Choosing N-representability conditions beyond P, Q and G: 6 electrons in 6 orbitals of the molecule C=NC(C)=O with its C3–C4 bond stretched to 3.20 Å

The molecule C₃H₅NO (SMILES C=NC(C)=O, with its heavy atoms numbered from the left), with its C3–C4 bond stretched from 1.52 to 3.20 Å. Bond lengths in Å: C3–O 1.21; C4–H10 1.09. We keep 6 electrons in 6 localized RHF/6-31G orbitals, and freeze the other 32. Filled in the mean field: 1 = σ(C4–H10), 2 = σ(C3–C4), 3 = π(C3–O). Empty: 4 = σ*(C3–C4), 5 = π*(C3–O), 6 = σ*(C4–H10).

H = Σ h_pq E_pq + ½ Σ (pq|rs)(E_pq E_rs − δ_qr E_ps), where E_pq = a_p†a_q + b_p†b_q, and a and b annihilate up and down electrons. Our bounds are for this finite model, defined by these rounded integrals, with h_pq = h_qp, (pq|rs) = (qp|rs) = (rs|pq) and all others zero. Repulsion integrals under 4 were replaced by their mean field. All energies are in millihartree.
h11 = −2170, h22 = −1948, h33 = −1973, h44 = −1809, h55 = −1620, h66 = −1278, h12 = −20, h13 = 1, h14 = 34, h16 = −92, h23 = 1, h24 = −39, h26 = −13, h35 = −33, h45 = −7, h46 = 72, h56 = 4
(11|11) = 688, (11|22) = 265, (11|33) = 128, (11|44) = 344, (11|55) = 143, (11|66) = 634, (22|22) = 439, (22|33) = 289, (22|44) = 385, (22|55) = 374, (22|66) = 258, (33|33) = 613, (33|44) = 280, (33|55) = 497, (33|66) = 127, (44|44) = 408, (44|55) = 320, (44|66) = 336, (55|55) = 546, (55|66) = 141, (66|66) = 634
(12|12) = 12, (14|14) = 23, (16|16) = 157, (23|23) = 11, (24|24) = 149, (25|25) = 35, (26|26) = 9, (34|34) = 7, (35|35) = 140, (45|45) = 18, (46|46) = 18
(11|12) = −10, (11|24) = −118, (11|26) = 23, (11|35) = 13, (11|45) = 4, (22|12) = 13, (22|14) = −13, (22|16) = 40, (22|24) = 83, (22|26) = −7, (22|35) = 70, (22|46) = −8, (33|12) = 5, (33|14) = −4, (33|16) = 9, (33|24) = 91, (33|26) = −7, (33|35) = −113, (33|46) = −10, (44|12) = 11, (44|14) = −11, (44|16) = 73, (44|24) = −6, (44|35) = 27, (44|45) = 4, (55|12) = 7, (55|14) = −6, (55|16) = 10, (55|24) = 139, (55|25) = 7, (55|26) = −9, (55|34) = 4, (55|35) = 26, (55|46) = −11, (66|12) = −12, (66|14) = 4, (66|16) = −20, (66|24) = −114, (66|26) = 21, (66|35) = 12, (66|45) = 4, (66|46) = 7
(12|14) = −16, (12|16) = 14, (12|26) = 5, (12|46) = −11, (14|16) = −7, (14|26) = −9, (14|46) = 17, (16|24) = −37, (16|26) = −10, (16|46) = 5, (23|25) = 18, (23|34) = 6, (23|45) = 13, (24|26) = −8, (24|35) = 39, (24|46) = −8, (25|34) = 11, (25|45) = 23, (26|46) = −10, (34|45) = 6

How cheaply can we bound the energy E of the lowest singlet to within 0.2? The variational 2-RDM (two-electron reduced density matrix) lower bound, or bootstrap, is a semidefinite program. Its unknowns are the one- and two-body moments (expectation values), and it minimizes ⟨H⟩ under conditions that the true state meets. The moments that it finds, the minimizer, need not be those of any state. They can be taken real, and averaged over spin rotations. We start with the sum rules ⟨N⟩ = 6, ⟨E_pq N⟩ = 6⟨E_pq⟩ and ⟨S²⟩ = 0, and with ⟨O†O⟩ ≥ 0 for every O that removes two electrons (the P condition), adds two (Q) or moves one (G). At each step we try further conditions, going on to larger ones, up to a limit, if none gains much. We shortlist them by their results, and from that list keep the cheapest that meets the target, or else the cheapest that gains at least half as much as the best.

For orbital 1, say, α1 = a1†a1, β1 = b1†b1, α1′ = 1 − α1, n1 = E11, m1 = 2 − n1, S1 is its spin, and z1 and s1 project on zero and single occupation. A configuration lists the number of electrons in each orbital. The upper bound comes from a trial state, here the lowest singlet eigenvector, at −7849.911. Its main configurations, with their weights rounded down, are 222000 86.3%, 202200 7.5%, 220020 2.0%, 212100 1.0%, 211110 0.89%, 022002 0.71%. Numbers are computed in floating point unless they are called proved. Proved bounds are rounded outwards. Unproved energies and gains can be off by 1 in their last digit, as we round them so that they add up. Working uses the printed numbers, an expectation value given without working uses the unrounded moments, and a 0 may be a small number rounded.

Step 1. P, Q and G give −7856.426, which leaves a gap of 6.515. We show a few of the moments, rounded, in units of 10⁻⁴. We mostly pick ones that differ a lot from the trial state's, or that a test below depends on.
moment | meaning | trial state | minimizer
z1 | σ(C4–H10) empty | 85 | 103
m1m3 | holes in σ(C4–H10) times holes in π(C3–O) | 12 | 266
m1n4 | holes in σ(C4–H10) times electrons in σ*(C3–C4) | 64 | 235
m1n5 | holes in σ(C4–H10) times electrons in π*(C3–O) | 13 | 256
m1n6 | holes in σ(C4–H10) times electrons in σ*(C4–H10) | 354 | 411
m2n5 | holes in σ(C3–C4) times electrons in π*(C3–O) | 267 | 553
E53² | a pair from π(C3–O) to π*(C3–O) | −3008 | −3232
Against the trial state, the minimizer changes the terms of H that move no electrons by +7.25. Among the others, it saves most on moving a pair from π(C3–O) to π*(C3–O) (−3.13), then an electron from π(C3–O) to π*(C3–O) (−2.29), then a pair from σ(C3–C4) to σ*(C3–C4) (−2.01).
With K = n4 + n5 + n6 electrons excited, ⟨K(K − 1)⟩/⟨K⟩ would be 1 for double excitations alone. It is 1.08 in the trial state and 1.52 in the minimizer, whose excitations come in larger bunches.

Erdahl's T1 condition is ⟨O†O + OO†⟩ ≥ 0 for any sum O of products of three annihilators. The three-body terms cancel. T2 is like T1, but for products of a creator followed by two annihilators. The negative eigenvalues of the whole T1 matrix, over spin orbitals, add up to −2085 in those units, with most weight on products of the orbitals 235 (16%), 146 (12%), 245 (8%) and 234 (7%). Those of T2 add up to −10266, led by 4†35 (5%), 5†24 (4%), 4†24 (4%) and 2†16 (3%).

To find the numbered tests, we scan thousands of simple inequalities at the minimizer, and pick a few that it breaks, favouring short ones with a large estimated gain. For contrast, we sometimes add one that it meets.

(1) X = β4 + β6 − α1′ takes integer values, so X(X − 1) ≥ 0.
⟨½X(X − 1)⟩ = ⟨α1′ − α1′β4 − α1′β6 + β4β6⟩ = 111 − 64 − 100 + 23 = −30, which is impossible. The trial state gives 3.2.

(2) This tests the amplitude for moving an electron from σ(C3–C4) to σ*(C3–C4) with the T1 operators u = b2a3a5, v = a3a4b5 and w = a2a5b5, writing (u,v) for ⟨u†v + vu†⟩.
(u,u) = ⟨β2α3α5 + β2′α3′α5′⟩ = ⟨α5 + β2′α3′ − β2′α5 − α3′α5⟩ = 362 + 130 − 152 − 351 = −11, which is already impossible
(v,v) = ⟨α3α4β5 + α3′α4′β5′⟩ = ⟨α3′ − α3′α4 − α3′β5 + α4β5⟩ = 355 − 105 − 298 + 156 = 108
(w,w) = ⟨α2α5β5 + α2′α5′β5′⟩ = ⟨α2′ − α2′α5 − α2′β5 + α5β5⟩ = 969 − 124 − 152 + 301 = 994
(u,v) = ⟨a4†b5†b2a5⟩ = −59
(u,w) = ⟨a2†b5†b2a3⟩ = −53
(v,w) = ⟨a2†a5†a4a3⟩ = −233
For O = 6u + 4v + w, (O,O) = 36(−11) + 16(108) + 994 + 48(−59) + 12(−53) + 8(−233) = −3006, which is impossible. The trial state gives 255.

(3) The spin of σ(C4–H10) can't pair fully with σ(C3–C4), π*(C3–O) and σ*(C4–H10) at once. They have spin j ≤ 3/2, and its product with a spin ½ is at least −(j + 1)/2. So S1·(S2 + S5 + S6) ≥ −(5/4) s1.
⟨(5/4) s1 + S1·S2 + S1·S5 + S1·S6⟩ = (5/4)(17) + (−23) + (−16) + (−7) = −24.75, which is impossible. The trial state gives 7.5. Mixing in 24.75/32.25 ≈ 77% of the trial state would repair it, so alone it can close at most that much of the gap.

T2′ extends T2 by letting each of its two squares add its own single annihilators, on any of the same orbitals, to O. Braces limit O to some orbitals. Three sets in braces give the orbitals for each of O's three factors. Doublet or quartet limits O to that spin. We can ask that a few orbitals have a positive reduced density matrix, with only the electron numbers and spins that the other orbitals can complete. Its higher moments are new unknowns, shared with any other condition on those orbitals. Occupation probabilities are only the diagonal of a density matrix: each pattern of up and down electrons on the orbitals gets a nonnegative probability.
A condition's cost is its number of Lagrange multipliers: one for an equation or inequality, and r(r + 1)/2 for each spin block with r rows, which makes 2034 for P, Q and G. Its least eigenvalue is that of its matrix at the current minimizer, in the moments' units, with a row for each distinct product of operators. Its gain is the rise in the bound when we add it and solve again. A density matrix has a row for each allowed state. Higher moments are chosen to make the least eigenvalue as large as possible, even where kept conditions share them.
To search for good orbitals for a type of condition, we estimate the gains of many choices, solve with up to three of the most promising, and list the best. Other candidates may just take the orbitals of a numbered test. In all we solve with 22 conditions, and list 11.
condition | cost | least eigenvalue | gain
(1) alone | 1 | – | 0.273
(3) alone | 1 | – | 0.113
(2) with any coefficients | 6 | −58 | 1.379
occupation probabilities of {2,3,5} | 36 | −1.5 | 0.214
quartet T2 on {2,4,5} | 45 | −59 | 0.840
(1) for every choice of orbitals | 60 | – | 0.277
T2′ on {1,4} | 81 | −16 | 0.055
density matrix of {2,3,5} | 105 | −6.2 | 1.889
T1 on {2,3,4,5} | 220 | −98 | 3.583
T2 on {2,4,5} | 423 | −79 | 0.884
T2′ on {3,4,5}†{5}{2,3,4,5} | 480 | −115 | 2.364
We keep the density matrix of {2,3,5}, and the gap falls to 4.626.

Step 2.
moment | meaning | trial state | minimizer
z1 | σ(C4–H10) empty | 85 | 100
m1m3 | holes in σ(C4–H10) times holes in π(C3–O) | 12 | 383
m1n5 | holes in σ(C4–H10) times electrons in π*(C3–O) | 13 | 328
S1·S4 | spin correlation of σ(C4–H10) and σ*(C3–C4) | 4 | 21
E53² | a pair from π(C3–O) to π*(C3–O) | −3008 | −3167
⟨K(K − 1)⟩/⟨K⟩ is 1.52, against 1.08 in the trial state.

The negative eigenvalues of T1 add up to −1728, led by 234 (11%), 345 (9%), 235 (8%) and 146 (7%). Those of T2 add up to −8431, led by 3†15 (6%), 4†24 (4%), 5†36 (4%) and 4†25 (3%).

(4) Let T = S1 + S2 + S6, the spin of σ(C4–H10), σ(C3–C4) and σ*(C4–H10), and X = s2 − s1 − s6. If just 2 is singly occupied, X = 1 and a spin is left over, so T² ≥ ¾. Otherwise X ≤ 0. So T² ≥ ¾X.
⟨T² − ¾X⟩ = ⟨(3/2) s1 + (3/2) s6 + 2 S1·S2 + 2 S1·S6 + 2 S2·S6⟩ = (3/2)(21) + (3/2)(25) + 2(−24) + 2(−7) + 2(2) = 11, so it holds. The trial state gives 49.

(5) W = S1·S2 − 3 S1·S4 vanishes unless σ(C4–H10) has an unpaired electron. If only orbital 2 has one too, W ≥ −¾, and if only 4 has, W ≥ −¾. If both have, W is −½ in the quartet and ½ ± ½√13 in the doublets. So, rounding down, W ≥ −(11/8) s1.
⟨(11/8) s1 + S1·S2 − 3 S1·S4⟩ = (11/8)(21) + (−24) − 3(21) ≈ −58, which is impossible. The trial state gives 7.6.

(6) The spin of σ*(C3–C4) can couple to σ(C4–H10) only while that holds one electron, and S1·S4 is −¾ in a singlet and ¼ in a triplet. So S1·S4 ≤ ¼ s1.
⟨¼ s1 − S1·S4⟩ = ¼(21) − 21 = −15.75, which is impossible. The trial state gives 1.9.

We solve with 18 conditions, and list 10.
condition | cost | least eigenvalue | gain
(6) alone | 1 | – | 0.151
(6) for every choice of orbitals | 30 | – | 0.166
T2′ on {1,4} | 81 | −23 | 0.132
density matrix of {1,4,6} | 105 | −2.8 | 0.886
density matrix of {1,2,4} | 105 | −3.0 | 0.392
(5) for every choice of orbitals | 120 | – | 0.198
T1 on {2,4}{3,5}{2,3,4,5} | 146 | −80 | 1.656
T2′ on {5}†{2,4}{3,5} | 146 | −63 | 0.454
T1 on {2,3,4,5} | 220 | −82 | 1.725
quartet T2 on {2,3,4,5} | 300 | −82 | 1.650
The last addition has raised the gain of T2′ on {1,4} from 0.055 to 0.132. We keep the density matrix of {1,4,6}, and the gap falls to 3.740.

Step 3.
moment | meaning | trial state | minimizer
m2n4 | holes in σ(C3–C4) times electrons in σ*(C3–C4) | 3450 | 3620
m3n4 | holes in π(C3–O) times electrons in σ*(C3–C4) | 241 | 475
n4n5 | electrons in σ*(C3–C4) times electrons in π*(C3–O) | 241 | 486
E42² | a pair from σ(C3–C4) to σ*(C3–C4) | −5340 | −5459
E53² | a pair from π(C3–O) to π*(C3–O) | −3008 | −3163
⟨K(K − 1)⟩/⟨K⟩ is 1.33, against 1.08 in the trial state.

The negative eigenvalues of T1 add up to −1224, led by 234 (16%), 235 (13%), 345 (12%) and 156 (9%). Those of T2 add up to −5615, led by 4†25 (5%), 2†34 (4%), 4†24 (4%) and 5†25 (4%).

(7) This tests the amplitude for moving two electrons from π(C3–O) and σ*(C3–C4) to σ(C3–C4) and π*(C3–O) with the T1 operators u = a2b3a4, v = a2b4a5, w = b2a3a4 and x = a2b2a5.
(u,u) = ⟨α2β3α4 + α2′β3′α4′⟩ = ⟨α4 + α2′β3′ − α2′α4 − β3′α4⟩ = 25
(v,v) = ⟨α2β4α5 + α2′β4′α5′⟩ = ⟨α2′ − α2′β4 − α2′α5 + β4α5⟩ = 118
(w,w) = ⟨β2α3α4 + β2′α3′α4′⟩ = ⟨α4 + β2′α3′ − β2′α4 − α3′α4⟩ = 83
(x,x) = ⟨α2β2α5 + α2′β2′α5′⟩ = ⟨α5 + α2′β2′ − α2′α5 − β2′α5⟩ = 995
(u,v) = ⟨a5†b4†b3a4⟩ = 33
(u,w) = ⟨−a2†b3†b2a3⟩ = −31
(u,x) = ⟨a5†b2†b3a4⟩ = −209
(v,w) = 0
(v,x) = ⟨−b4†b2α2′ + b4†b2α5⟩ = −300
(w,x) = ⟨−a2†a5†a4a3⟩ = 231
For O = 3u + 3v − 3w + 2x, (O,O) = 9(25) + 9(118) + 9(83) + 4(995) + 18(33) − 18(−31) + 12(−209) − 18(0) + 12(−300) − 12(231) = −1714, which is impossible. The trial state gives 543. So alone it can close at most 1714/2257 ≈ 76% of the gap.

The stability condition is ⟨[O†, [H, O]]⟩ ≥ 0 for every combination O of the E_pq, which keeps N and S and so can't lower the energy.
We solve with 17 conditions, and list 8.
condition | cost | least eigenvalue | gain
(7) alone | 1 | – | 0.766
T1 on {2}{2,4}{3,5} | 24 | −70 | 0.904
T2′ on {1,3} | 81 | −25 | 0.007
density matrix of {2,4,5} | 105 | −4.6 | 0.676
T1 on {2,4}{3,5}{2,3,4,5} | 146 | −82 | 1.648
quartet T2 on {2,3,4,5} | 300 | −83 | 1.704
T2′ on {2,4,5}†{2,3}{3,5} | 480 | −76 | 1.252
stability condition | 666 | – | 0.000
We keep T1 on {2}{2,4}{3,5}, and the gap falls to 2.836.

Step 4.
moment | meaning | trial state | minimizer
m1n6 | holes in σ(C4–H10) times electrons in σ*(C4–H10) | 354 | 391
m2n6 | holes in σ(C3–C4) times electrons in σ*(C4–H10) | 76 | 146
m3n6 | holes in π(C3–O) times electrons in σ*(C4–H10) | 13 | 125
n5n6 | electrons in π*(C3–O) times electrons in σ*(C4–H10) | 14 | 126
E42E53 | electrons from σ(C3–C4) to σ*(C3–C4) and from π(C3–O) to π*(C3–O) | −1038 | −1245
Against the trial state, the minimizer changes the terms of H that move no electrons by +4.51. Among the others, it saves most on moving two electrons from σ(C3–C4) and π(C3–O) to σ*(C3–C4) and π*(C3–O) (−1.75), then two electrons from σ(C4–H10) and σ(C3–C4) to σ*(C3–C4) and σ*(C4–H10) (−1.37), then a pair from σ(C3–C4) to σ*(C3–C4) (−1.11).

The negative eigenvalues of T1 add up to −1103, led by 245 (12%), 136 (11%), 235 (10%) and 345 (9%). Those of T2 add up to −4534, led by 4†24 (4%), 3†24 (3%), 5†35 (3%) and 4†35 (3%).

(8) This tests the amplitude for moving two electrons from σ(C4–H10) and σ*(C3–C4) to σ(C3–C4) and σ*(C4–H10) with the T1 operators u = a1b2a6, v = a1b4a6 and w = a1b1a4.
(u,u) = ⟨α1β2α6 + α1′β2′α6′⟩ = ⟨α6 + α1′β2′ − α1′α6 − β2′α6⟩ = 109 + 38 − 101 − 39 = 7
(v,v) = ⟨α1β4α6 + α1′β4′α6′⟩ = ⟨α1′ − α1′β4 − α1′α6 + β4α6⟩ = 110 − 39 − 101 + 40 = 10
(w,w) = ⟨α1β1α4 + α1′β1′α4′⟩ = ⟨α4 + α1′β1′ − α1′α4 − β1′α4⟩ = 949 + 99 − 37 − 39 = 972
(u,v) = ⟨−b4†b2α1′ + b4†b2α6⟩ = −(−12) + (−3) = 9
(u,w) = ⟨a6†b2†b1a4⟩ = 97
(v,w) = ⟨a6†b4†b1a4⟩ = −16
For O = 9u − 5v − w, (O,O) = 81(7) + 25(10) + 972 − 90(9) − 18(97) + 10(−16) = −927, which is impossible. The trial state gives 378.

We solve with 15 conditions, and list 6.
condition | cost | least eigenvalue | gain
(8) with any coefficients | 6 | −8.4 | 0.128
T2 on {1,2} | 39 | −1.4 | 0.000
density matrix of {1,2,6} | 105 | −1.5 | 0.174
quartet T2 on {2,3,4,5} | 300 | −38 | 0.800
T1 on {3,5}{2,4,5}{1,2,3,4} | 480 | −39 | 0.892
T2′ on {2,3,4}†{2,5}{3,5} | 480 | −38 | 0.481
We keep quartet T2 on {2,3,4,5}, and the gap falls to 2.036.

Step 5.
moment | meaning | trial state | minimizer
m1n6 | holes in σ(C4–H10) times electrons in σ*(C4–H10) | 354 | 390
m2n6 | holes in σ(C3–C4) times electrons in σ*(C4–H10) | 76 | 162
m3n6 | holes in π(C3–O) times electrons in σ*(C4–H10) | 13 | 87
n5n6 | electrons in π*(C3–O) times electrons in σ*(C4–H10) | 14 | 105
E41E62 | electrons from σ(C4–H10) to σ*(C3–C4) and from σ(C3–C4) to σ*(C4–H10) | 155 | 387

The negative eigenvalues of T1 add up to −1002, led by 136 (13%), 245 (13%), 146 (10%) and 126 (8%). Those of T2 add up to −4127, led by 5†16 (4%), 3†24 (3%), 4†24 (3%) and 2†16 (3%).

(9) This tests the amplitude for moving two electrons from σ(C4–H10) and σ*(C3–C4) to σ(C3–C4) and σ*(C4–H10) with the T1 operators u = a1b2a6, v = a1b4a6, w = a1a6b6 and x = a1b1a4.
(u,u) = ⟨α1β2α6 + α1′β2′α6′⟩ = ⟨α6 + α1′β2′ − α1′α6 − β2′α6⟩ = 108 + 37 − 100 − 42 = 3
(v,v) = ⟨α1β4α6 + α1′β4′α6′⟩ = ⟨α1′ − α1′β4 − α1′α6 + β4α6⟩ = 107 − 36 − 100 + 39 = 10
(w,w) = ⟨α1α6β6 + α1′α6′β6′⟩ = ⟨α1′ − α1′α6 − α1′β6 + α6β6⟩ = 107 − 100 − 95 + 92 = 4
(x,x) = ⟨α1β1α4 + α1′β1′α4′⟩ = ⟨α4 + α1′β1′ − α1′α4 − β1′α4⟩ = 936 + 97 − 35 − 36 = 962
(u,v) = ⟨−b4†b2α1′ + b4†b2α6⟩ = −(−9) + (−4) = 5
(u,w) = ⟨b6†b2α1′ − b6†b2α6⟩ = 1 − (−2) = 3
(u,x) = ⟨a6†b2†b1a4⟩ = 94
(v,w) = ⟨b6†b4α1′ − b6†b4α6⟩ = −9 − (−7) = −2
(v,x) = ⟨a6†b4†b1a4⟩ = −14
(w,x) = ⟨−a6†b6†b1a4⟩ = 11
For O = 12u − 5v − 2w − x, (O,O) = 144(3) + 25(10) + 4(4) + 962 − 120(5) − 48(3) − 24(94) + 20(−2) + 10(−14) + 4(11) = −1476, which is impossible. The trial state gives 366. So alone it can close at most 1476/1842 ≈ 80% of the gap.

We solve with 18 conditions, and list 9.
condition | cost | least eigenvalue | gain
(9) alone | 1 | – | 0.202
quartet T2 on {1,2,6} | 45 | −8.9 | 0.015
T2′ on {1,2} | 81 | 2.6 | 0.000
density matrix of {1,2,6} | 105 | −1.1 | 0.194
T1 on {2,4}{1,2,6}{1,4,6} | 181 | −25 | 0.704
T1 on {1,2,4,6} | 220 | −25 | 0.756
T2 on {1,2,6} | 423 | −8.9 | 0.020
T1 on {3,5}{2,4,5}{1,2,3,4} | 480 | −12 | 0.125
stability condition | 666 | – | 0.000
The last addition has cut the gain of T1 on {3,5}{2,4,5}{1,2,3,4} from 0.892 to 0.125. We keep T1 on {2,4}{1,2,6}{1,4,6}, and the gap falls to 1.332.

Step 6.
moment | meaning | trial state | minimizer
m1n5 | holes in σ(C4–H10) times electrons in π*(C3–O) | 13 | 175
m1n6 | holes in σ(C4–H10) times electrons in σ*(C4–H10) | 354 | 367
m3n6 | holes in π(C3–O) times electrons in σ*(C4–H10) | 13 | 150
n5n6 | electrons in π*(C3–O) times electrons in σ*(C4–H10) | 14 | 189
E61E42 | electrons from σ(C4–H10) to σ*(C4–H10) and from σ(C3–C4) to σ*(C3–C4) | 609 | 731

The negative eigenvalues of T1 add up to −859, led by 245 (15%), 136 (14%), 234 (8%) and 235 (7%). Those of T2 add up to −3559, led by 3†24 (4%), 5†16 (3%), 5†35 (3%) and 4†24 (3%).

(10) This tests the amplitude for moving an electron from σ*(C3–C4) to σ*(C4–H10) with the T1 operators u = a1a3a6, v = a1a2a5 and w = a1a3a4.
(u,u) = ⟨α1α3α6 + α1′α3′α6′⟩ = ⟨α6 + α1′α3′ − α1′α6 − α3′α6⟩ = 106 + 34 − 96 − 39 = 5
(v,v) = ⟨α1α2α5 + α1′α2′α5′⟩ = ⟨α5 + α1′α2′ − α1′α5 − α2′α5⟩ = 329 + 26 − 45 − 66 = 244
(w,w) = ⟨α1α3α4 + α1′α3′α4′⟩ = ⟨α4 + α1′α3′ − α1′α4 − α3′α4⟩ = 927 + 34 − 23 − 54 = 884
(u,v) = ⟨a3†a6†a5a2⟩ = −9
(u,w) = ⟨a6†a4 − a6†a4α1′ − a6†a4α3′⟩ = −87 − (−10) − 1 = −78
(v,w) = ⟨a2†a5†a4a3⟩ = −193
For O = 10u + v + w, (O,O) = 100(5) + 244 + 884 + 20(−9) + 20(−78) + 2(−193) = −498, which is impossible. The trial state gives 500. So alone it can close at most 498/998 ≈ 50% of the gap.

We solve with 39 conditions, and list 12. From a long list like this one we also drop some at random, but never the best of all.
condition | cost | least eigenvalue | gain
(10) alone | 1 | – | 0.010
(10) with any coefficients | 6 | −5.4 | 0.011
T2 on {1,2} | 39 | 6.4 | 0.000
T1 on {1,2,4,6} | 220 | −3.9 | 0.052
T2′ on {3,5}†{2,4}{2,4,6} | 372 | −15 | 0.018
T2 on {3,4,5} | 423 | −1.6 | 0.004
density matrix of {2,3,4,5} | 860 | −0.41 | 0.376
T2 on {3,4,5,6}†{2,4}{2,3,5} | 1200 | −23 | 0.097
density matrices of {1,2,4,6} and {2,3,4,5} | 1720 | −0.43 | 0.629
all of T1 | 2695 | −41 | 0.463
quartet T2 on {2,3,4,5,6}†{1,3,4,5,6}{2,3,4,5,6} | 2850 | −35 | 0.472
T2′ on {1,2,3,4,5,6}†{2,3,4}{1,2,3,4,5,6} | 17853 | −79 | 1.106
We keep the density matrices of {1,2,4,6} and {2,3,4,5}, and the gap falls to 0.703.

Step 7.
moment | meaning | trial state | minimizer
m1m3 | holes in σ(C4–H10) times holes in π(C3–O) | 12 | 217
m1n5 | holes in σ(C4–H10) times electrons in π*(C3–O) | 13 | 217
m3n6 | holes in π(C3–O) times electrons in σ*(C4–H10) | 13 | 218
E21m3 | an electron from σ(C4–H10) to σ(C3–C4), times holes in π(C3–O) | −3 | −147
E61E42 | electrons from σ(C4–H10) to σ*(C4–H10) and from σ(C3–C4) to σ*(C3–C4) | 609 | 777
Against the trial state, the minimizer changes the terms of H that move no electrons by +0.56. Among the others, it saves most on moving two electrons from σ(C4–H10) and σ(C3–C4) to σ*(C3–C4) and σ*(C4–H10) (−1.10).

The negative eigenvalues of T1 add up to −1230, led by 245 (13%), 136 (13%), 234 (10%) and 236 (9%). Those of T2 add up to −4810, led by 5†36 (5%), 3†24 (4%), 5†16 (3%) and 5†35 (3%).

(11) This tests the amplitude for moving an electron from σ(C4–H10) to σ(C3–C4) with the T1 operators u = a1b3a6, v = a2b3a6, w = a1b3a4 and x = b2a3a6.
(u,u) = ⟨α1β3α6 + α1′β3′α6′⟩ = ⟨α6 + α1′β3′ − α1′α6 − β3′α6⟩ = 104 + 53 − 95 − 53 = 9
(v,v) = ⟨α2β3α6 + α2′β3′α6′⟩ = ⟨α6 + α2′β3′ − α2′α6 − β3′α6⟩ = 104 + 83 − 20 − 53 = 114
(w,w) = ⟨α1β3α4 + α1′β3′α4′⟩ = ⟨α4 + α1′β3′ − α1′α4 − β3′α4⟩ = 914 + 53 − 17 − 64 = 886
(x,x) = ⟨β2α3α6 + β2′α3′α6′⟩ = ⟨α6 + β2′α3′ − β2′α6 − α3′α6⟩ = 104 + 83 − 23 − 56 = 108
(u,v) = ⟨−a2†a1β3′ + a2†a1α6⟩ = −(−36) + (−2) = 34
(u,w) = ⟨a6†a4 − a6†a4α1′ − a6†a4β3′⟩ = −77 − (−9) − 30 = −98
(u,x) = ⟨−a3†b2†b3a1⟩ = 1
(v,w) = ⟨a2†a6†a4a1⟩ = 99
(v,x) = ⟨−a2†b3†b2a3⟩ = −45
(w,x) = 0
For O = 8u − 3v + w − x, (O,O) = 64(9) + 9(114) + 886 + 108 − 48(34) + 16(−98) − 16(1) − 6(99) + 6(−45) − 2(0) = −1484, which is impossible. The trial state gives 1183.

We solve with 8 conditions, and list 6.
condition | cost | least eigenvalue | gain
occupation probabilities of {4,5,6} | 36 | 0.38 | 0.000
T1 on {3}{1,2}{4,6} | 46 | −42 | 0.049
stability condition | 666 | – | 0.000
quartet T2 | 4095 | −54 | 0.334
all of T2 | 27531 | −143 | 0.680
all of T2′ | 30201 | −200 | 0.680
We keep all of T2, and the gap falls to 0.023.

These seven additions cost 29966, and meet the target. Leaving out each addition in turn would lose 0.000, 0.000, 0.000, 0.000, 0.000, 0.064 and 0.680. So the density matrices of {1,2,4,6} and {2,3,4,5}, the costliest that the target can spare, could now be dropped, which would save 1720 and leave a gap of 0.087. For comparison, P, Q and G would leave 0.965 with all of T1 at a cost of 2695, or 0.088 with all of T2′ at a cost of 30201.

For the conditions that we kept, the Lagrange multipliers write H as a constant plus terms with nonnegative expectation values (a sum-of-squares certificate, too long to print). Rounding them and the trial state, checking in exact arithmetic and rounding the result outwards proves −7849.935 ≤ E ≤ −7849.911.
Evaluating the certificate in the trial state shows where the remaining gap is, rounded so as to add up: 0.007 in the density matrices of {1,2,4,6} and {2,3,4,5} and 0.016 in all of T2. The other conditions have under 0.001 each.